Raising a lower bound a few operators at a time: 8 electrons in 6 orbitals of the molecule C#CC(=O)S with its C3–S bond stretched to 3.40 Å

The molecule C₃H₂OS (SMILES C#CC(=O)S, with its heavy atoms numbered from the left), with its C3–S bond stretched from 1.79 to 3.40 Å. It lies in the xy plane. Bond lengths in Å: C2–C3 1.42; C3–O 1.20. We keep 8 electrons in 6 localized RHF/6-31G orbitals, and freeze the other 36. Filled in the mean field: 1 = σ(C2–C3), 2 = π(C3–O), 3 = pz(S), 4 = σ(C3–S). Empty: 5 = σ*(O–C3–S), 6 = σ*(C2–C3).

Let a_p and b_p remove an up and a down electron from orbital p, and E_pq = a_p†a_q + b_p†b_q. Then H = Σ h_pq E_pq + ½ Σ (pq|rs) (E_pq E_rs − δ_qr E_ps) is defined by these rounded integrals, with h_pq = h_qp and (pq|rs) = (qp|rs) = (rs|pq). Any others are set to zero. That can drop small repulsion integrals, apart from their mean field, which we add to h. With that and the rounding, this H is only a model of the active space. Energies are in millihartree.
h11 = −3149, h22 = −2611, h33 = −1977, h44 = −2251, h55 = −2357, h66 = −2028, h12 = 40, h14 = −10, h15 = −4, h16 = 206, h24 = −166, h25 = 57, h26 = −25, h45 = 241, h46 = 41, h56 = −65
(11|11) = 713, (11|22) = 314, (11|33) = 143, (11|44) = 273, (11|55) = 363, (11|66) = 671, (22|22) = 652, (22|33) = 139, (22|44) = 228, (22|55) = 389, (22|66) = 322, (33|33) = 461, (33|44) = 312, (33|55) = 237, (33|66) = 145, (44|44) = 342, (44|55) = 324, (44|66) = 272, (55|55) = 406, (55|66) = 367, (66|66) = 677
(12|12) = 5, (14|14) = 21, (15|15) = 23, (16|16) = 151, (24|24) = 22, (25|25) = 104, (26|26) = 8, (34|34) = 16, (35|35) = 8, (45|45) = 129, (46|46) = 20, (56|56) = 25
(11|14) = −27, (11|15) = 32, (11|16) = −17, (11|24) = 56, (11|25) = −41, (11|26) = 19, (11|45) = −134, (11|46) = −61, (11|56) = −20, (22|12) = −9, (22|16) = −51, (22|24) = 16, (22|25) = 150, (22|26) = −11, (22|45) = −109, (22|56) = −51, (33|14) = 8, (33|15) = −7, (33|16) = −8, (33|24) = −32, (33|25) = −40, (33|26) = −5, (33|45) = 104, (33|46) = 26, (33|56) = 22, (44|12) = 7, (44|14) = 18, (44|15) = −16, (44|16) = −36, (44|24) = 5, (44|25) = −51, (44|45) = 8, (44|46) = 7, (44|56) = 10, (55|12) = 4, (55|14) = 19, (55|15) = −14, (55|16) = −72, (55|24) = 33, (55|25) = −12, (55|26) = 5, (55|45) = −85, (55|56) = −18, (66|14) = −27, (66|15) = 28, (66|24) = 55, (66|25) = −39, (66|26) = 21, (66|45) = −132, (66|46) = −59, (66|56) = −24
(12|14) = 8, (12|15) = −9, (12|25) = −6, (12|46) = −4, (12|56) = 8, (14|15) = −19, (14|16) = −29, (14|24) = 5, (14|25) = −9, (14|26) = −5, (14|45) = −11, (14|56) = 10, (15|16) = 9, (15|24) = −4, (15|25) = 7, (15|26) = 6, (15|45) = 8, (15|46) = 4, (15|56) = −15, (16|24) = −18, (16|25) = 17, (16|45) = 40, (16|46) = −17, (16|56) = 16, (23|34) = −4, (24|25) = −20, (24|26) = 7, (24|45) = −48, (24|46) = −8, (24|56) = −7, (25|26) = −15, (25|56) = −13, (26|45) = −9, (26|56) = −8, (34|35) = 11, (45|46) = 22, (45|56) = 21, (46|56) = −9

E₀ is the lowest energy of this finite-basis H for N↑ = 4 up and N↓ = 4 down electrons. Write u_p = a_p†a_p and d_p = b_p†b_p for the occupations. ⟨H⟩ is linear in the moments, the expectation values of normal-ordered products, which make up the reduced density matrices (RDMs). As H is real, we can take the state to be real, so that a product and its adjoint have the same moment. We also average every state over exchanging up and down, so that ⟨d1⟩ = ⟨u1⟩ and so on. Minimizing ⟨H⟩ over all values of the moments that meet a chosen set of necessary conditions is a semidefinite program, and gives a lower bound (the variational 2-RDM method, or bootstrap).

The N-representability conditions that we impose are:
- Sum rules: ⟨(N↑ − 4)X⟩ = ⟨(N↓ − 4)X⟩ = 0, where X is 1, a_p†a_q or b_p†b_q.
- Box bounds: a product of occupations has a moment between 0 and 1, and any other moment is within ±0.5.
- ⟨A†A⟩ ≥ 0 for each single operator A that is a product of one or two creators or annihilators.
- The square O†O has ⟨O†O⟩ ≥ 0 for every real combination O of the operators in a chosen basis, so that their moment matrix ⟨A†B⟩ is positive semidefinite. It has a block for each way of changing N↑ and N↓, up to exchanging them: a†a (with b†b and 1), a†b, aa, ba, a†a†, a†b†, a and a†. Complete blocks give the P (pair), Q (hole pair) and G (particle–hole) conditions.

This H is small enough to diagonalize, so we do that first. To make a trial state, we take the main kets of the exact lowest state, and optimize and round their amplitudes. This trial state, which we don't normalize, gives an upper bound. In its kets, pq creates the singlet pair a_p†b_q† + a_q†b_p†, and pp creates a_p†b_p†.
ψ = 200|11 22 33 44⟩ − 81|11 22 33 55⟩ − 27|11 22 33 45⟩ − 19|11 22 33 56⟩ − 17|11 33 44 55⟩ − 15|11 24 33 55⟩ − 13|22 33 44 66⟩ − 6|11 22 33 46⟩ − 5|11 22 33 66⟩ + 5|11 25 33 44⟩ + 5|22 33 55 66⟩ − 3|11 24 33 56⟩ + 3|14 22 33 55⟩ − 3|16 22 33 45⟩ − 2|14 22 33 66⟩ + 2|15 22 33 44⟩ + 2|16 22 33 44⟩ − 2|16 22 33 55⟩ + 2|22 33 45 66⟩ + |11 26 33 44⟩ + |11 26 33 45⟩ + |11 33 46 55⟩ + |14 22 33 56⟩ − |16 24 33 55⟩ − |16 25 33 44⟩ − |22 33 44 56⟩ − |22 33 46 55⟩ + |33 44 55 66⟩
Its energy is U ≈ −12380.186, and its correlation energy, counted from its first ket, is 80. The orbitals hold 1.99, 1.98, 2.00, 1.66, 0.34 and 0.03 electrons. By the gap we mean U minus the lower bound, and by a gain or loss a rise or fall of the lower bound. We also solve with complete blocks beforehand, and use that bound and E₀ to judge our progress and decide when to stop.

We start from 160 operators, and add 5 by a quick search that, after each solve, takes the candidate with the highest estimated gain per operator. That gives this basis:
Complete blocks: a†a, a†b, aa, ba
Block a†b†: a2†b2†, a2†b5†, a4†b4†, a5†b2†, a5†b5†
The bound is then −12393.13.

At each step we look for single operators or small groups that would rule out the current minimizer, and shortlist them, mainly by cheap estimates that use ψ. We try each candidate by solving again, and keep the one that raises the bound most per operator. Those that we show or work through are picked afterwards: the winner, and a sample that favours large gains and violations. Choices are made before rounding, and ties or very near ties are broken arbitrarily. Gains, losses and computed bounds follow from the rounded gaps, so a very small gain or loss shows as zero. Moments, matrix entries, weights and other diagnostics are each rounded from unrounded values, so they can disagree in the last digits, or show as zero when small. Numbers are computed in floating point unless they are called proved. Proved bounds are rounded outwards, and the windows between them come from the printed numbers, as do percentages. By the minimizer we mean the optimal moments, taken near their analytic centre if they aren't unique.

In tables, O combines the new operators, and perhaps some already in the basis, so that its square has a negative average at the minimizer.

Steps 1 to 4, showing only what we keep:
step | gap | add | O | ⟨O†O⟩ | in ψ | gain
1 | 12.94 | a3†b3† | a3†b3† + 0.8 a4†b4† + 0.4 a5†b5† | −0.12 | 0.015 | 2.35
2 | 10.59 | a4†b5† | a2†b2† − 0.9 a4†b5† − 0.5 a4†b4† | −0.028 | 0.0084 | 1.12
3 | 9.47 | a1†b1† | a1†b1† + 0.7 a4†b4† + 0.3 a5†b5† | −0.028 | 0.015 | 0.74
4 | 8.73 | a2†a3†, a3†a4†, a3†a5† | a3†a4† + 0.7 a2†a3† + 0.7 a3†a5† | −0.022 | 0 | 1.89

The dual solution is a certificate: it writes ⟨H⟩ as the bound plus nonnegative terms, such as weighted squares. A term's slack is its value in ψ, so the slacks add up to the gap and show where the bound, or ψ, falls short. In a tight certificate, an operator's square can therefore have a large weight only if the operator nearly annihilates ψ. A certificate's split into squares isn't unique, so squares that we quote in different places can come from different splits.

Step 5. The gap is 6.84. We try 27 candidates, and show 9.
(a) The minimizer has ⟨a1†b1†b5a5⟩ = −0.04 (0.00 in ψ; coefficient 46 in ⟨H⟩, counting every term with this moment). For A = a1†b1†, B = a4†b4†, C = a5†b5† and D = a6†b6†,
⟨A†A⟩ = 1 − 2⟨u1⟩ + ⟨u1d1⟩ = 0.0062
⟨A†B⟩ = ⟨a1†b1†b4a4⟩ = 0.0084, ⟨B†B⟩ = 1 − 2⟨u4⟩ + ⟨u4d4⟩ = 0.139
⟨A†C⟩ = ⟨a1†b1†b5a5⟩ = −0.037, ⟨B†C⟩ = ⟨a4†b4†b5a5⟩ = −0.312, ⟨C†C⟩ = 1 − 2⟨u5⟩ + ⟨u5d5⟩ = 0.79
⟨A†D⟩ = ⟨a1†b1†b6a6⟩ = −0.078, ⟨B†D⟩ = ⟨a4†b4†b6a6⟩ = −0.028, ⟨C†D⟩ = ⟨a5†b5†b6a6⟩ = 0.01, ⟨D†D⟩ = 1 − 2⟨u6⟩ + ⟨u6d6⟩ = 0.97
So O = A + 0.4B + 0.2C + 0.1D has ⟨O†O⟩ = −0.0057, against 0.0053 in ψ.
Adding a6†b6† gains 0.48.
(b) The minimizer has ⟨u2u3⟩ = 0.976 (0.989 in ψ) and ⟨a2†a5⟩ = 0.002 (0.010 in ψ; coefficient 228 in ⟨H⟩). For A = a2†a3†, B = a3†a5† and C = a3†a6†,
⟨A†A⟩ = 1 − ⟨u2⟩ − ⟨u3⟩ + ⟨u2u3⟩ = 0.00005
⟨A†B⟩ = ⟨a2†a5⟩ − ⟨u3a2†a5⟩ = −0.00023, ⟨B†B⟩ = 1 − ⟨u3⟩ − ⟨u5⟩ + ⟨u3u5⟩ = 0.0010
⟨A†C⟩ = ⟨a2†a6⟩ − ⟨u3a2†a6⟩ = −0.0011, ⟨B†C⟩ = −⟨a5†a6⟩ + ⟨u3a5†a6⟩ = −0.0016, ⟨C†C⟩ = 1 − ⟨u3⟩ − ⟨u6⟩ + ⟨u3u6⟩ = 0.0049
So O = A + 0.5B + 0.4C has ⟨O†O⟩ = −0.00067, against 0 in ψ.
Adding a3†a6† gains 0.08.
Gains from other candidates: a1†a3† → 0.03; a1†b2† → 0.41; a1†b2†, a2†b1† and a6†b6† → 1.02; a1†b5† → 0.17; a2†b1† → 0.37; a6†b1† → 0.18; a6†b5† → 0.17.
We keep a6†b6†, which puts a pair into σ*(C2–C3). To see why a1†b1† and a6†b6† go together, note that a1†b1†|22 33 44 66⟩ = a6†b6†|11 22 33 44⟩. These kets have amplitudes −13 and 200 in ψ, so they cancel in a1†b1† + 0.065 a6†b6†. Its square averages to 0.00013 in ψ, against 0.0041 for a1†b1† alone. The new certificate has a6†b6† in the square of a1†b1† + 0.26 a5†b2† − 0.21 a2†b5† + 0.19 a2†b2† + 0.08 a6†b6† + …, with weight 204, and its cross terms with a6†b6† supply 6.0 of the coefficient 16 of ⟨a2†b2†b6a6⟩ in ⟨H⟩.

Step 6. The gap is 6.36. We try 25 candidates, and show 8.
The minimizer has ⟨a1†b2†b4a4⟩ = −0.009 (0.000 in ψ; coefficient 20 in ⟨H⟩) and ⟨a1†b2†b5a5⟩ = −0.021 (0.000 in ψ; coefficient 28 in ⟨H⟩). For A = a1†b2†, B = a4†b4† and C = a5†b5†,
⟨A†A⟩ = 1 − ⟨u1⟩ − ⟨u2⟩ + ⟨u1d2⟩ = 0.003
⟨A†B⟩ = ⟨a1†b2†b4a4⟩ = −0.009, ⟨B†B⟩ = 1 − 2⟨u4⟩ + ⟨u4d4⟩ = 0.139
⟨A†C⟩ = ⟨a1†b2†b5a5⟩ = −0.021, ⟨B†C⟩ = ⟨a4†b4†b5a5⟩ = −0.311, ⟨C†C⟩ = 1 − 2⟨u5⟩ + ⟨u5d5⟩ = 0.79
So O = A + 0.7B + 0.3C has ⟨O†O⟩ = −0.014, against 0.0084 in ψ.
Adding a1†b2† gains 0.50.
Other candidates:
add | O | ⟨O†O⟩ | in ψ | gain
a1†a3† | a1†a3† − a2†a3† | −0.0031 | 0 | 0.05
a3†a6† | a2†a3† + 0.8 a3†a5† + 0.4 a3†a6† | −0.0010 | 0 | 0.10
a1†b2†, a2†b1† | a1†b2† + a2†b1† + a4†b4† + 0.4 a5†b5† | −0.049 | 0.017 | 0.54
a1†b2†, a2†b1†, a6†b5† | a4†b4† + 0.8 a1†b2† + 0.8 a2†b1† + 0.4 a5†b5† + 0.1 a6†b5† | −0.048 | 0.0087 | 0.84
a2†b1† | a2†b1† + 0.7 a4†b4† + 0.3 a5†b5† | −0.015 | 0.0084 | 0.47
a4†b2† | a3†b3† − a4†b2† + 0.9 a5†b2† − 0.2 a4†b4† | −0.0033 | 0.00048 | 0.08
a5†b1† | a5†b1† + a5†b2† | −0.0021 | 0.0050 | 0.05
We keep a1†b2†, which puts a pair into σ(C2–C3) and π(C3–O). Since a1†b2† puts an electron into the nearly full σ(C2–C3), it nearly annihilates ψ, and its square averages to only 0.0001 there. The new certificate has a1†b2† in the square of a2†b2† + a1†b1† + 0.57 a5†b2† + 0.39 a1†b2† + 0.24 a5†b5† + …, with weight 145, and its cross terms with a1†b2† supply all of the coefficient 28 of ⟨a1†b2†b5a5⟩ in ⟨H⟩.

Step 7. The gap is 5.86. We try 25 candidates, and show 9.
Slack in each block or other part of the certificate, leaving out any that rounds to zero: a†a 4.2, a†b 0.8, ba 0.2, a†b† 0.7.
Terms with most slack, taking at most one from each block: the square of a1†a6 + b1†b6 − 0.94 a5†a6 − 0.94 b5†b6 + … with weight 77 has 1.2; the square of a2†b2† + 0.9 a1†b1† + 0.5 a5†b2† + 0.37 a1†b2† + … with weight 159 has 0.6; the square of a2†b5 − 0.62 a2†b6 + 0.54 a1†b6 + 0.44 a2†b4 + … with weight 112 has 0.38.
The minimizer has ⟨d2a4†a5⟩ = −0.047 (−0.062 in ψ; coefficient −436 in ⟨H⟩) and ⟨u3d3⟩ = 0.983 (1.000 in ψ). For A = a4†b2†, B = a3†b3†, C = a5†b2† and D = a4†b4†,
⟨A†A⟩ = 1 − ⟨u2⟩ − ⟨u4⟩ + ⟨u2d4⟩ = 0.0065
⟨A†B⟩ = ⟨a2†b4†b3a3⟩ = 0.0008, ⟨B†B⟩ = 1 − 2⟨u3⟩ + ⟨u3d3⟩ = 0.0002
⟨A†C⟩ = −⟨a4†a5⟩ + ⟨d2a4†a5⟩ = 0.0009, ⟨B†C⟩ = ⟨a2†b5†b3a3⟩ = 0, ⟨C†C⟩ = 1 − ⟨u2⟩ − ⟨u5⟩ + ⟨u2d5⟩ = 0.0014
⟨A†D⟩ = −⟨a2†a4⟩ + ⟨d4a2†a4⟩ = −0.0261, ⟨B†D⟩ = ⟨a3†b3†b4a4⟩ = 0.0027, ⟨C†D⟩ = ⟨a2†b5†b4a4⟩ = 0.0064, ⟨D†D⟩ = 1 − 2⟨u4⟩ + ⟨u4d4⟩ = 0.136
So O = A − 0.9B − 0.9C + 0.2D has ⟨O†O⟩ = −0.0035, against 0.00048 in ψ.
Adding a4†b2† gains 0.15.
Other candidates:
add | O | ⟨O†O⟩ | in ψ | gain
a1†a3† | a1†a3† + 0.8 a3†a5† | −0.0022 | 0 | 0.06
a2†a4†, a2†a5† | a2†a4† − 0.9 a2†a5† | −0.0019 | 0.00035 | 0.08
a2†a4†, a2†a5†, a4†a5† | a2†a4† − a2†a5† − 0.3 a4†a5† | −0.0029 | 0.00011 | 0.11
a1†b4†, a5†b6†, a6†b5† | a4†b4† + 0.7 a1†b2† + 0.7 a1†b4† + 0.4 a5†b5† + 0.1 a5†b6† + 0.1 a6†b5† | −0.015 | 0.0010 | 0.80
a2†b1† | a2†b5† − 0.8 a2†b1† + 0.5 a4†b5† − 0.06 a5†b5† | −0.0011 | 0.0021 | 0.04
a2†b6† | a2†b5† + 0.4 a4†b5† − 0.3 a2†b6† + 0.1 a4†b4† | −0.0012 | 0.00061 | 0.15
a5†b6†, a6†b5† | a4†b4† + 0.9 a1†b2† + 0.4 a5†b5† + 0.1 a5†b6† + 0.1 a6†b5† | −0.0092 | 0.00081 | 0.62
a6†b2† | a5†b2† + 0.9 a2†b5† + 0.5 a2†b2† − 0.2 a4†b4† − 0.2 a6†b2† | −0.00047 | 0.0015 | 0.08
We keep a5†b6† and a6†b5†.

Step 8. The gap is 5.24. We try 22 candidates, and show 9.
(a) The minimizer has ⟨d2a4†a5⟩ = −0.048 (−0.062 in ψ; coefficient −436 in ⟨H⟩). For A = a4†b2†, B = a5†b2† and C = a4†b4†,
⟨A†A⟩ = 1 − ⟨u2⟩ − ⟨u4⟩ + ⟨u2d4⟩ = 0.0047
⟨A†B⟩ = −⟨a4†a5⟩ + ⟨d2a4†a5⟩ = 0.0004, ⟨B†B⟩ = 1 − ⟨u2⟩ − ⟨u5⟩ + ⟨u2d5⟩ = 0.0010
⟨A†C⟩ = −⟨a2†a4⟩ + ⟨d4a2†a4⟩ = −0.0270, ⟨B†C⟩ = ⟨a2†b5†b4a4⟩ = 0.006, ⟨C†C⟩ = 1 − 2⟨u4⟩ + ⟨u4d4⟩ = 0.139
So O = A − 0.7B + 0.2C has ⟨O†O⟩ = −0.0023, against 0.00029 in ψ.
Adding a4†b2† gains 0.34.
(b) The minimizer has ⟨u5⟩ = 0.181 (0.171 in ψ) and ⟨u1d2⟩ = 0.978 (0.983 in ψ). For A = a2†b1†, B = a5†b2†, C = a4†b5† and D = a4†b4†,
⟨A†A⟩ = 1 − ⟨u1⟩ − ⟨u2⟩ + ⟨u1d2⟩ = 0.00207
⟨A†B⟩ = ⟨a1†b2†b5a2⟩ = −0.00001, ⟨B†B⟩ = 1 − ⟨u2⟩ − ⟨u5⟩ + ⟨u2d5⟩ = 0.0010
⟨A†C⟩ = ⟨a1†b2†b4a5⟩ = 0.00448, ⟨B†C⟩ = ⟨a2†b5†b4a5⟩ = −0.00060, ⟨C†C⟩ = 1 − ⟨u4⟩ − ⟨u5⟩ + ⟨u4d5⟩ = 0.0265
⟨A†D⟩ = ⟨a1†b2†b4a4⟩ = 0.0024, ⟨B†D⟩ = ⟨a2†b5†b4a4⟩ = 0.0058, ⟨C†D⟩ = −⟨a4†a5⟩ + ⟨d4a4†a5⟩ = −0.0440, ⟨D†D⟩ = 1 − 2⟨u4⟩ + ⟨u4d4⟩ = 0.139
So O = A + 0.6B − 0.5C − 0.2D has ⟨O†O⟩ = −0.00067, against 0.0024 in ψ.
Adding a2†b1† gains 0.03.
Gains from other candidates: a1†a3† → 0.10; a1†b4† → 0.18; a2†b4† → 0.33; a4†b1† → 0.16; a5†b4† → 0.01; a6†b1† → 0.07; a6†b2† → 0.09.
We keep a4†b2†, which puts a pair into π(C3–O) and σ(C3–S). Since a4†b2† puts an electron into the nearly full π(C3–O), it nearly annihilates ψ, and its square averages to only 0.0051 there. The new certificate has a4†b2† in the square of a4†b2† + 0.76 a2†b2† − 0.62 a5†b2† + 0.6 a4†b4† + …, with weight 76, and its cross terms with a4†b2† supply −209 of the coefficient −664 of ⟨a2†a4⟩ in ⟨H⟩.

Step 9. The gap is 4.90. We try 22 candidates, and show 13.
(a) The minimizer has ⟨u5⟩ = 0.179 (0.171 in ψ) and ⟨a4†a5⟩ = −0.051 (−0.061 in ψ; coefficient 964 in ⟨H⟩). For A = a1†b2†, B = a4†b5†, C = a4†b4† and D = a4†b6†,
⟨A†A⟩ = 1 − ⟨u1⟩ − ⟨u2⟩ + ⟨u1d2⟩ = 0.0020
⟨A†B⟩ = ⟨a1†b2†b5a4⟩ = 0.00063, ⟨B†B⟩ = 1 − ⟨u4⟩ − ⟨u5⟩ + ⟨u4d5⟩ = 0.0256
⟨A†C⟩ = ⟨a1†b2†b4a4⟩ = 0.0028, ⟨B†C⟩ = −⟨a4†a5⟩ + ⟨d4a4†a5⟩ = −0.0433, ⟨C†C⟩ = 1 − 2⟨u4⟩ + ⟨u4d4⟩ = 0.141
⟨A†D⟩ = ⟨a1†b2†b6a4⟩ = 0.0057, ⟨B†D⟩ = −⟨a5†a6⟩ + ⟨d4a5†a6⟩ = −0.0363, ⟨C†D⟩ = −⟨a4†a6⟩ + ⟨d4a4†a6⟩ = −0.0108, ⟨D†D⟩ = 1 − ⟨u4⟩ − ⟨u6⟩ + ⟨u4d6⟩ = 0.154
So O = A − 0.9B − 0.3C − 0.3D has ⟨O†O⟩ = −0.0019, against 0.0016 in ψ.
Adding a4†b6† gains 0.19.
(b) The minimizer has ⟨u2u3⟩ = 0.976 (0.989 in ψ) and ⟨a2†a5⟩ = 0.004 (0.010 in ψ; coefficient 228 in ⟨H⟩). For A = a2†a3†, B = a3†a5† and C = a3†a6†,
⟨A†A⟩ = 1 − ⟨u2⟩ − ⟨u3⟩ + ⟨u2u3⟩ = 0.0002
⟨A†B⟩ = ⟨a2†a5⟩ − ⟨u3a2†a5⟩ = −0.0004, ⟨B†B⟩ = 1 − ⟨u3⟩ − ⟨u5⟩ + ⟨u3u5⟩ = 0.0010
⟨A†C⟩ = ⟨a2†a6⟩ − ⟨u3a2†a6⟩ = −0.0012, ⟨B†C⟩ = −⟨a5†a6⟩ + ⟨u3a5†a6⟩ = −0.0026, ⟨C†C⟩ = 1 − ⟨u3⟩ − ⟨u6⟩ + ⟨u3u6⟩ = 0.007
So O = A + 0.9B + 0.4C has ⟨O†O⟩ = −0.0014, against 0 in ψ.
Adding a3†a6† gains 0.10.
Gains from other candidates: a1†b4† → 0.14; a1†b4†, a2†b1† and a4†b6† → 0.51; a1†b5† → 0.04; a1†b6† → 0.13; a2†b1† and a4†b6† → 0.31; a2†b4† → 0.02; a2†b6† → 0.15; a4†b1† → 0.14; a4†b1†, a5†b4† and a6†b4† → 0.57; a5†b1† → 0.03; a5†b4† and a6†b4† → 0.36.
We keep a4†b6†, which puts a pair into σ(C3–S) and σ*(C2–C3).

Step 10. The gap is 4.71. We try 20 candidates, and show 12.
(a) The minimizer has ⟨u2u3⟩ = 0.975 (0.989 in ψ) and ⟨a2†a5⟩ = 0.003 (0.010 in ψ; coefficient 228 in ⟨H⟩). For A = a2†a3†, B = a3†a5† and C = a3†a6†,
⟨A†A⟩ = 1 − ⟨u2⟩ − ⟨u3⟩ + ⟨u2u3⟩ = 0.0002
⟨A†B⟩ = ⟨a2†a5⟩ − ⟨u3a2†a5⟩ = −0.0005, ⟨B†B⟩ = 1 − ⟨u3⟩ − ⟨u5⟩ + ⟨u3u5⟩ = 0.0010
⟨A†C⟩ = ⟨a2†a6⟩ − ⟨u3a2†a6⟩ = −0.0012, ⟨B†C⟩ = −⟨a5†a6⟩ + ⟨u3a5†a6⟩ = −0.0027, ⟨C†C⟩ = 1 − ⟨u3⟩ − ⟨u6⟩ + ⟨u3u6⟩ = 0.008
So O = A + 0.9B + 0.4C has ⟨O†O⟩ = −0.0015, against 0 in ψ.
Adding a3†a6† gains 0.09.
(b) The minimizer has ⟨a2†b2†b5a5⟩ = −0.082 (−0.069 in ψ; coefficient 208 in ⟨H⟩) and ⟨u2d2⟩ = 0.978 (0.983 in ψ). For A = a2†b2†, B = a1†b4†, C = a4†b4† and D = a5†b5†,
⟨A†A⟩ = 1 − 2⟨u2⟩ + ⟨u2d2⟩ = 0.0094
⟨A†B⟩ = ⟨a1†b4†b2a2⟩ = −0.0005, ⟨B†B⟩ = 1 − ⟨u1⟩ − ⟨u4⟩ + ⟨u1d4⟩ = 0.0034
⟨A†C⟩ = ⟨a2†b2†b4a4⟩ = 0.0286, ⟨B†C⟩ = −⟨a1†a4⟩ + ⟨d4a1†a4⟩ = 0.0062, ⟨C†C⟩ = 1 − 2⟨u4⟩ + ⟨u4d4⟩ = 0.140
⟨A†D⟩ = ⟨a2†b2†b5a5⟩ = −0.0820, ⟨B†D⟩ = ⟨a1†b4†b5a5⟩ = −0.0203, ⟨C†D⟩ = ⟨a4†b4†b5a5⟩ = −0.311, ⟨D†D⟩ = 1 − 2⟨u5⟩ + ⟨u5d5⟩ = 0.791
So O = A + 0.7B + 0.2C + 0.2D has ⟨O†O⟩ = −0.0026, against 0.0020 in ψ.
Adding a1†b4† gains 0.18.
Gains from other candidates: a1†b6† → 0.13; a2†b1† → 0.12; a2†b4† → 0.07; a2†b6† → 0.02; a3†b4† and a4†b3† → 0.14; a4†b1† → 0.15; a5†b1† → 0.05; a5†b4† and a6†b4† → 0.31; a6†b1† → 0.07; a6†b4† → 0.08.
We keep a1†b4†, which puts a pair into σ(C2–C3) and σ(C3–S).

Step 11. The gap is 4.53. We try 20 candidates, and show 9.
(a) The minimizer has ⟨u1u3⟩ = 0.985 (0.995 in ψ) and ⟨u5⟩ = 0.178 (0.171 in ψ). For A = a1†a3† and B = a3†a5†,
⟨A†A⟩ = 1 − ⟨u1⟩ − ⟨u3⟩ + ⟨u1u3⟩ = 0.0000
⟨A†B⟩ = ⟨a1†a5⟩ − ⟨u3a1†a5⟩ = −0.0021, ⟨B†B⟩ = 1 − ⟨u3⟩ − ⟨u5⟩ + ⟨u3u5⟩ = 0.0009
So O = A + 0.8B has ⟨O†O⟩ = −0.0028, against 0 in ψ.
Adding a1†a3† gains 0.05.
(b) The minimizer has ⟨u5⟩ = 0.178 (0.171 in ψ) and ⟨a1†b6†b5a2⟩ = −0.0013 (0.0002 in ψ; coefficient 32 in ⟨H⟩). For A = a2†b5†, B = a1†b6† and C = a4†b5†,
⟨A†A⟩ = 1 − ⟨u2⟩ − ⟨u5⟩ + ⟨u2d5⟩ = 0.0009
⟨A†B⟩ = ⟨a1†b6†b5a2⟩ = −0.0013, ⟨B†B⟩ = 1 − ⟨u1⟩ − ⟨u6⟩ + ⟨u1d6⟩ = 0.0010
⟨A†C⟩ = −⟨a2†a4⟩ + ⟨d5a2†a4⟩ = −0.0038, ⟨B†C⟩ = ⟨a1†b6†b5a4⟩ = −0.0031, ⟨C†C⟩ = 1 − ⟨u4⟩ − ⟨u5⟩ + ⟨u4d5⟩ = 0.026
So O = A + 0.9B + 0.2C has ⟨O†O⟩ = −0.0022, against 0.00082 in ψ.
Adding a1†b6† gains 0.20.
Gains from other candidates: a1†a5†, a4†a5† and a4†a6† → 0.07; a1†b5† → 0.09; a2†b1† → 0.14; a2†b4† → 0.12; a5†b4† → 0.17; a5†b4† and a6†b4† → 0.34; a6†b2† → 0.08.
We keep a1†b6†, which puts a pair into σ(C2–C3) and σ*(C2–C3).

Step 12. The gap is 4.33. We try 18 candidates, and show 8.
Terms with most slack: the square of a1†a6 + b1†b6 − 0.77 a5†a6 − 1.13 + … with weight 80 has 0.6; the square of a2†b2† + 0.53 a5†b2† + 0.12 a5†b5† + 0.1 a2†b5† + … with weight 616 has 0.6; the square of a2†b5 + 0.92 a1†b6 + 0.59 a4†b4 − 0.43 a5†b5 + … with weight 93 has 0.28.
The off-diagonal moments that lower the minimizer's energy most, relative to ψ, are ⟨d1a4†a5⟩ = −0.052 (−0.060 in ψ; coefficient −536 in ⟨H⟩), ⟨d2a4†a5⟩ = −0.055 (−0.062 in ψ; coefficient −436 in ⟨H⟩), ⟨d2a2†a5⟩ = 0.006 (0.011 in ψ; coefficient 600 in ⟨H⟩) and ⟨u1a4†a5⟩ = −0.054 (−0.061 in ψ; coefficient −460 in ⟨H⟩).
add | O | ⟨O†O⟩ | in ψ | gain
a1†a3† | a1†a3† − a2†a3† | −0.0028 | 0 | 0.06
a1†b5† | a1†b5† + 0.9 a1†b6† + 0.7 a4†b5† + 0.15 a4†b6† − 0.07 a5†b5† | −0.0017 | 0.0039 | 0.12
a2†b1† | a2†b1† − 0.9 a4†b5† − 0.3 a4†b4† − 0.2 a4†b6† | −0.0089 | 0.00045 | 0.11
a2†b6† | a2†b5† + 0.5 a5†b2† + 0.3 a1†b6† − 0.2 a2†b6† + 0.2 a4†b5† | −0.00032 | 0.00064 | 0.05
a3†b4†, a3†b5† | a3†b4† + 0.5 a3†b5† | −0.0019 | 0 | 0.18
a3†b4†, a4†b3†, a5†b3† | a3†b4† + 0.9 a4†b3† + 0.6 a5†b3† | −0.014 | 0 | 0.30
a5†b4† | a1†b2† + 0.9 a4†b2† − 0.5 a5†b4† | −0.0026 | 0.0025 | 0.14
a6†b1† | a4†b2† + 0.8 a6†b1† − 0.7 a1†b6† + 0.2 a4†b4† | −0.00061 | 0.00056 | 0.06
We keep a5†b4†, which puts a pair into σ(C3–S) and σ*(O–C3–S). The new certificate has a5†b4† in the square of a2†b2† + 0.35 a4†b2† + 0.34 a2†b5† − 0.17 a5†b4† + …, with weight 436, and its cross terms with a5†b4† supply −50 of the coefficient −192 of ⟨a2†b4†b5a4⟩ in ⟨H⟩.

Step 13. The gap is 4.19. We try 17 candidates.
As a check, we then solve for each operator not yet in block a†a†, with these gains: a1†a2† → 0.00; a1†a3† → 0.04; a1†a4† → 0.00; a1†a5† → 0.00; a1†a6† → 0.00; a2†a4† → 0.00; a2†a5† → 0.00; a2†a6† → 0.00; a3†a6† → 0.07; a4†a5† → 0.00; a4†a6† → 0.00; a5†a6† → 0.00.
And for each not yet in block a†b†: a1†b3† → 0.00; a1†b5† → 0.19; a2†b1† → 0.07; a2†b3† → 0.00; a2†b4† → 0.07; a2†b6† → 0.09; a3†b1† → 0.00; a3†b2† → 0.00; a3†b4† → 0.00; a3†b5† → 0.00; a3†b6† → 0.00; a4†b1† → 0.05; a4†b3† → 0.00; a5†b1† → 0.07; a5†b3† → 0.00; a6†b1† → 0.04; a6†b2† → 0.14; a6†b3† → 0.00; a6†b4† → 0.16.
The best of these is also the best of our candidates. We keep a1†b5†, which puts a pair into σ(C2–C3) and σ*(O–C3–S).

Step 14. The gap is 4.00. We try 17 candidates, and show 9.
(a) The minimizer has ⟨u5⟩ = 0.176 (0.171 in ψ) and ⟨a1†b2†b4a4⟩ = 0.005 (0.000 in ψ; coefficient 20 in ⟨H⟩). For A = a1†b2†, B = a5†b4†, C = a4†b4† and D = a6†b4†,
⟨A†A⟩ = 1 − ⟨u1⟩ − ⟨u2⟩ + ⟨u1d2⟩ = 0.0012
⟨A†B⟩ = ⟨a1†b2†b4a5⟩ = 0.0003, ⟨B†B⟩ = 1 − ⟨u4⟩ − ⟨u5⟩ + ⟨u4d5⟩ = 0.0251
⟨A†C⟩ = ⟨a1†b2†b4a4⟩ = 0.0055, ⟨B†C⟩ = −⟨a4†a5⟩ + ⟨d4a4†a5⟩ = −0.0438, ⟨C†C⟩ = 1 − 2⟨u4⟩ + ⟨u4d4⟩ = 0.143
⟨A†D⟩ = ⟨a1†b2†b4a6⟩ = 0.0039, ⟨B†D⟩ = −⟨a5†a6⟩ + ⟨d4a5†a6⟩ = −0.0360, ⟨C†D⟩ = −⟨a4†a6⟩ + ⟨d4a4†a6⟩ = −0.011, ⟨D†D⟩ = 1 − ⟨u4⟩ − ⟨u6⟩ + ⟨u4d6⟩ = 0.155
So O = A − 0.8B − 0.3C − 0.2D has ⟨O†O⟩ = −0.0029, against 0.00045 in ψ.
Adding a6†b4† gains 0.16.
(b) The minimizer has ⟨u5⟩ = 0.176 (0.171 in ψ). For A = a3†a5† and B = a3†a6†,
⟨A†A⟩ = 1 − ⟨u3⟩ − ⟨u5⟩ + ⟨u3u5⟩ = 0.00017
⟨A†B⟩ = −⟨a5†a6⟩ + ⟨u3a5†a6⟩ = −0.00159, ⟨B†B⟩ = 1 − ⟨u3⟩ − ⟨u6⟩ + ⟨u3u6⟩ = 0.0042
So O = A + 0.3B has ⟨O†O⟩ = −0.00041, against 0 in ψ.
Adding a3†a6† gains 0.06.
Gains from other candidates: a2†b1† → 0.07; a2†b4† → 0.08; a2†b6† → 0.07; a3†b1† and a3†b2† → 0.05; a3†b4†, a3†b5† and a4†b3† → 0.25; a6†b1† → 0.05; a6†b2† → 0.14.
We keep a6†b4†, which puts a pair into σ(C3–S) and σ*(C2–C3). Note that a5†b4†|11 22 33 56⟩ = −a6†b4†|11 22 33 55⟩. These kets have amplitudes −19 and −81 in ψ, so they cancel in a5†b4† + 0.23 a6†b4†. Its square averages to 0.017 in ψ, against 0.024 for a5†b4† alone. The new certificate has a6†b4† in the square of a1†b1† + 0.53 a4†b2† − 0.49 a2†b2† − 0.37 a5†b4† − 0.13 a6†b4† + …, with weight 167, and its cross terms with a6†b4† supply −43 of the coefficient −116 of ⟨a1†b1†b6a4⟩ in ⟨H⟩.

Step 15. The gap is 3.84. We try 19 candidates, and show 11.
(a) The minimizer has ⟨u5⟩ = 0.175 (0.171 in ψ). For A = a2†b5†, B = a4†b5†, C = a2†b6† and D = a5†b4†,
⟨A†A⟩ = 1 − ⟨u2⟩ − ⟨u5⟩ + ⟨u2d5⟩ = 0.00081
⟨A†B⟩ = −⟨a2†a4⟩ + ⟨d5a2†a4⟩ = −0.00306, ⟨B†B⟩ = 1 − ⟨u4⟩ − ⟨u5⟩ + ⟨u4d5⟩ = 0.0243
⟨A†C⟩ = −⟨a5†a6⟩ + ⟨d2a5†a6⟩ = 0.00106, ⟨B†C⟩ = ⟨a2†b6†b5a4⟩ = 0.0077, ⟨C†C⟩ = 1 − ⟨u2⟩ − ⟨u6⟩ + ⟨u2d6⟩ = 0.0128
⟨A†D⟩ = ⟨a2†b5†b4a5⟩ = −0.00038, ⟨B†D⟩ = ⟨a4†b5†b4a5⟩ = 0.0138, ⟨C†D⟩ = ⟨a2†b6†b4a5⟩ = 0.0008, ⟨D†D⟩ = 1 − ⟨u4⟩ − ⟨u5⟩ + ⟨u4d5⟩ = 0.0243
So O = A + 0.3B − 0.2C − 0.13D has ⟨O†O⟩ = −0.00020, against 0.00031 in ψ.
Adding a2†b6† gains 0.07.
(b) The minimizer has ⟨a4†a5⟩ = −0.055 (−0.061 in ψ; coefficient 964 in ⟨H⟩) and ⟨u4⟩ = 0.835 (0.832 in ψ). For A = a4†b3†, B = a3†b4† and C = a3†b5†,
⟨A†A⟩ = 1 − ⟨u3⟩ − ⟨u4⟩ + ⟨u3d4⟩ = 0
⟨A†B⟩ = ⟨a3†b4†b3a4⟩ = −0.0033, ⟨B†B⟩ = 1 − ⟨u3⟩ − ⟨u4⟩ + ⟨u3d4⟩ = 0
⟨A†C⟩ = ⟨a3†b4†b3a5⟩ = −0.004, ⟨B†C⟩ = −⟨a4†a5⟩ + ⟨d3a4†a5⟩ = −0.003, ⟨C†C⟩ = 1 − ⟨u3⟩ − ⟨u5⟩ + ⟨u3d5⟩ = 0.004
So O = A + 0.9B + 0.6C has ⟨O†O⟩ = −0.013, against 0 in ψ.
Adding a3†b4†, a3†b5† and a4†b3† gains 0.32, though none of them helps alone.
Gains from other candidates: a1†a2†, a4†a5† and a4†a6† → 0.00; a1†a5†, a4†a5† and a4†a6† → 0.04; a3†a6† → 0.04; a2†b1† → 0.00; a2†b4† → 0.05; a3†b4†, a4†b3† and a5†b3† → 0.32; a4†b1† → 0.05; a6†b1† → 0.01; a6†b2† → 0.07.
We keep a3†b4†, a3†b5† and a4†b3†. The new certificate has a3†b4† in the square of a3†b4† + 0.5 a3†b5† + 0.06 a4†b3†, with weight 378, and its cross terms with a3†b4† supply 377 of the coefficient 416 of ⟨d3a4†a5⟩ in ⟨H⟩.

Step 16. The gap is 3.52. We try 21 candidates, and show 7.
add | O | ⟨O†O⟩ | in ψ | gain
a1†a2†, a4†a5†, a4†a6† | a4†a5† − 0.8 a1†a2† + 0.2 a4†a6† | −0.0030 | 0.00033 | 0.01
a1†a3† | a3†a5† + 0.8 a1†a3† | −0.0010 | 0 | 0.03
a2†b1† | a4†b2† + 0.4 a2†b1† + 0.15 a4†b4† − 0.1 a1†b1† + 0.1 a2†b2† | −0.00016 | 0.00011 | 0.01
a2†b3† | a2†b3† − 0.9 a3†b4† | −0.0026 | 0 | 0.07
a3†b2† | a3†b2† − 0.9 a4†b3† | −0.0026 | 0 | 0.22
a5†b3† | a3†b4† + 0.3 a3†b5† + 0.3 a5†b3† | −0.00025 | 0 | 0.02
a6†b3† | a4†b3† + 0.4 a3†b5† + 0.3 a6†b3† | −0.00020 | 0 | 0.01
We keep a3†b2†, which puts a pair into π(C3–O) and pz(S).

Step 17. The gap is 3.30. We try 21 candidates, and show 7.
Slack by part: a†a 1.75, a†b 0.46, ba 0.14, a†b† 0.95.
add | O | ⟨O†O⟩ | in ψ | gain
a1†a2†, a4†a5†, a4†a6† | a4†a5† − 0.7 a1†a2† + 0.2 a4†a6† | −0.0016 | 0.00033 | 0.00
a3†a6† | a3†a5† + 0.5 a3†a6† | −0.00066 | 0 | 0.07
a2†b3† | a2†b3† − a3†b2† | −0.00051 | 0 | 0.00
a2†b6† | a2†b5† − 0.6 a1†b4† − 0.4 a2†b6† − 0.1 a4†b6† | −0.00038 | 0.0011 | 0.08
a3†b1† | a3†b2† − 0.9 a3†b1† | −0.0025 | 0 | 0.05
a4†b1† | a4†b2† + 0.9 a4†b1† − 0.06 a5†b5† | −0.0012 | 0.00088 | 0.04
a6†b2† | a5†b2† − 0.3 a6†b2† + 0.2 a4†b5† − 0.1 a6†b4† + 0.08 a4†b6† | −0.00032 | 0.00051 | 0.08
We keep a2†b6†, which puts a pair into π(C3–O) and σ*(C2–C3).

Step 18. The gap is 3.22. We try 19 candidates, and show 8.
Off the diagonal, the energy is lowered most by ⟨a2†b2†b5a5⟩ = −0.077 (−0.069 in ψ; coefficient 208 in ⟨H⟩), ⟨a1†b1†b6a6⟩ = −0.068 (−0.063 in ψ; coefficient 302 in ⟨H⟩), ⟨d1a4†a5⟩ = −0.0578 (−0.0604 in ψ; coefficient −536 in ⟨H⟩) and ⟨d2a2†a5⟩ = 0.0092 (0.0114 in ψ; coefficient 600 in ⟨H⟩).
add | O | ⟨O†O⟩ | in ψ | gain
a1†a2†, a4†a5†, a4†a6† | a4†a5† − 0.7 a1†a2† + 0.2 a4†a6† | −0.0012 | 0.00033 | 0.00
a1†a5†, a4†a5†, a4†a6† | a4†a5† + 0.5 a1†a5† + 0.3 a4†a6† | −0.00086 | 0.00085 | 0.02
a3†a6† | a3†a5† + 0.5 a3†a6† | −0.00069 | 0 | 0.07
a2†b4† | a2†b4† + 0.8 a1†b4† − 0.06 a5†b5† | −0.00091 | 0.00076 | 0.05
a3†b1† | a3†b2† − 0.9 a3†b1† | −0.0023 | 0 | 0.05
a3†b6† | a3†b4† + 0.5 a3†b5† + 0.4 a3†b6† | −0.00053 | 0 | 0.05
a4†b1† | a4†b2† + 0.8 a4†b1† − 0.06 a5†b5† | −0.00091 | 0.00076 | 0.04
a6†b1† | a4†b2† + 0.9 a6†b1† − 0.6 a1†b6† − 0.07 a5†b5† − 0.03 a5†b6† | −0.00064 | 0.00040 | 0.03
We keep a3†a6†, which puts a pair into pz(S) and σ*(C2–C3).

Step 19. The gap is 3.15. We try 22 candidates, and show 8.
Terms with most slack: the square of a2†b2† + 0.27 a5†b2† + 0.26 a2†b5† + 0.11 a5†b5† + … with weight 667 has 0.5; the square of u1 + d1 + 0.99 u6 − 2.61 + … with weight 161 has 0.38; the square of a1†b1 + 0.86 a6†b6 − 0.18 a6†b5 − 0.17 a1†b4 + … with weight 342 has 0.15.
add | O | ⟨O†O⟩ | in ψ | gain
a1†a3† | a1†a3† − a2†a3† | −0.0016 | 0 | 0.03
a1†a6†, a4†a5† | a1†a6† + 0.2 a4†a5† | −0.000081 | 0.00028 | 0.00
a1†a6†, a4†a5†, a4†a6† | a4†a5† + 0.8 a1†a6† + 0.2 a4†a6† | −0.0011 | 0.00038 | 0.04
a2†b3† | a2†b3† − a3†b2† | −0.00092 | 0 | 0.01
a3†b1† | a3†b2† − 0.7 a3†b1† | −0.00092 | 0 | 0.03
a3†b6† | a3†b4† + 0.6 a3†b5† + 0.6 a3†b6† | −0.00084 | 0 | 0.06
a3†b6†, a5†b3†, a6†b3† | a3†b4† + 0.7 a3†b5† + 0.7 a5†b3† + 0.6 a3†b6† + 0.3 a6†b3† | −0.0025 | 0 | 0.07
a6†b1† | a1†b6† − a6†b1† − 0.03 a4†b6† + 0.03 a6†b4† + 0.02 a5†b6† − 0.02 a6†b5† | −0.00029 | 0.00016 | 0.03
We keep a3†b6†, which puts a pair into pz(S) and σ*(C2–C3). The new certificate has a3†b6† in the square of a3†b4† + 0.6 a3†b5† − 0.28 a3†b2† + 0.17 a3†b6† + …, with weight 455, and its cross terms with a3†b6† supply −94 of the coefficient −260 of ⟨a5†a6⟩ in ⟨H⟩.

Step 20. The gap is 3.09. We try 19 candidates, and show 7.
Gains from some candidates: a1†a3† → 0.01; a1†a6†, a4†a5† and a4†a6† → 0.03; a1†b3† and a2†b3† → 0.02; a2†b3† → 0.00; a3†b1† → 0.02; a5†b1† → 0.05; a6†b1† → 0.05.
A larger group can help where its members can't. So when progress is slow, we may also add many of a block's operators at once, and repeatedly drop those that the certificate needs least. Of the groups along the way that are small enough for one step (never over 14) and keep over 15% of the gain that the pruning starts with, we take the one that gains most per operator. Blocks that are hardly violated or lack fewer than four operators are left out. A dash means that the operators added gain too little to be worth pruning, or that pruning left no such group.
block | lowest eigenvalue if complete | missing operators | gain from all | group left by pruning | its gain | per operator
a†a† | −0.0018 | 11 | 0.50 | a1†a3†, a1†a5†, a1†a6†, a2†a4†, a2†a5†, a2†a6†, a4†a5†, a4†a6†, a5†a6† | 0.41 | 0.046
a†b† | −0.0010 | 11 | 0.15 | a5†b1†, a6†b1† | 0.09 | 0.045
We keep a5†b1†, which puts a pair into σ(C2–C3) and σ*(O–C3–S).

With 25 operators added, the bound is −12383.23 and the gap is 3.04. We stop here, because little is left to gain in this way.

Gains from completing one block: a†a† → 0.49; a†b† → 0.10.
Completing every block, which gives all of P, Q and G, would leave a gap of 2.427. Adding the T1 and T2 conditions as well, ⟨O†O + OO†⟩ ≥ 0 for every cubic O, would leave 0.632.

To see which of the first 18 choices still matter, we take each out of the final basis in turn:
operators | gain when added | loss if removed now
a3†b3† | 2.35 | 2.12
a4†b5† | 1.12 | 0.46
a1†b1† | 0.74 | 1.94
a2†a3†, a3†a4†, a3†a5† | 1.89 | 0.86
a6†b6† | 0.48 | 0.55
a1†b2† | 0.50 | 0.50
a5†b6†, a6†b5† | 0.62 | 1.16
a4†b2† | 0.34 | 0.36
a4†b6† | 0.19 | 0.18
a1†b4† | 0.18 | 0.24
a1†b6† | 0.20 | 0.18
a5†b4† | 0.14 | 0.45
a1†b5† | 0.19 | 0.09
a6†b4† | 0.16 | 0.35
a3†b4†, a3†b5†, a4†b3† | 0.32 | 0.65
a3†b2† | 0.22 | 0.23
a2†b6† | 0.08 | 0.09
a3†a6† | 0.07 | 0.08

Call an orbital full if it holds over 1.5 electrons in ψ, empty if under 0.5, and otherwise half-full. This is what the bound loses when a whole class of operators is taken out of the basis, leaving aside the constant and any linear operators:
takes electrons from | puts them into | operators | loss
full | full | 48 | 208.1
empty | full | 24 | 72.0
full | empty | 24 | 30.2
empty | empty | 12 | 3.70
full, full | – | 22 | 0.73
empty, full | – | 24 | 0.58
empty, empty | – | 5 | 1.20
– | full, full | 12 | 31.7
– | empty, full | 14 | 22.19
– | empty, empty | 4 | 17.56

The sum-of-squares certificate for the conditions that we chose, rounded to rational numbers and verified in exact arithmetic, proves E₀ ≥ −12383.23. These are some of its main squares:
weight | operator | slack
713 | a2†b2† + 0.29 a2†b5† + 0.19 a5†b2† + 0.13 a5†b5† + … | 0.46
599 | b1†b6 + 0.77 a1†a6 + 0.12 d6 − 0.12 b4†b6 + … | 0.31
412 | u6 + 0.94 u1 + 0.58 d1 − 1.98 + … | 0.29
223 | a4†b2† − 0.39 a4†b4† − 0.37 a5†b4† − 0.34 a4†b5† + … | 0.03
180 | a4†b4† − 0.4 a5†b2† + 0.35 a5†b5† + 0.27 a1†b4† + … | 0.05
46 | u2 − 0.75 b4†b5 + 0.63 u5 − 1.7 + … | 0.13
Note that a2†b2†|11 33 44 55⟩ = a5†b5†|11 22 33 44⟩. These kets have amplitudes −17 and 200 in ψ, so they cancel in a2†b2† + 0.085 a5†b5†. Its square averages to 0.000016 in ψ, against 0.0058 for a2†b2† alone.

With the trial state, we have proved −12383.23 ≤ E₀ ≤ −12380.18, a window of 3.05, or 3.8% of ψ's correlation energy. Our earlier diagonalization gave E₀ ≈ −12380.81, so the lower bound is off by 2.42 and the upper by 0.63.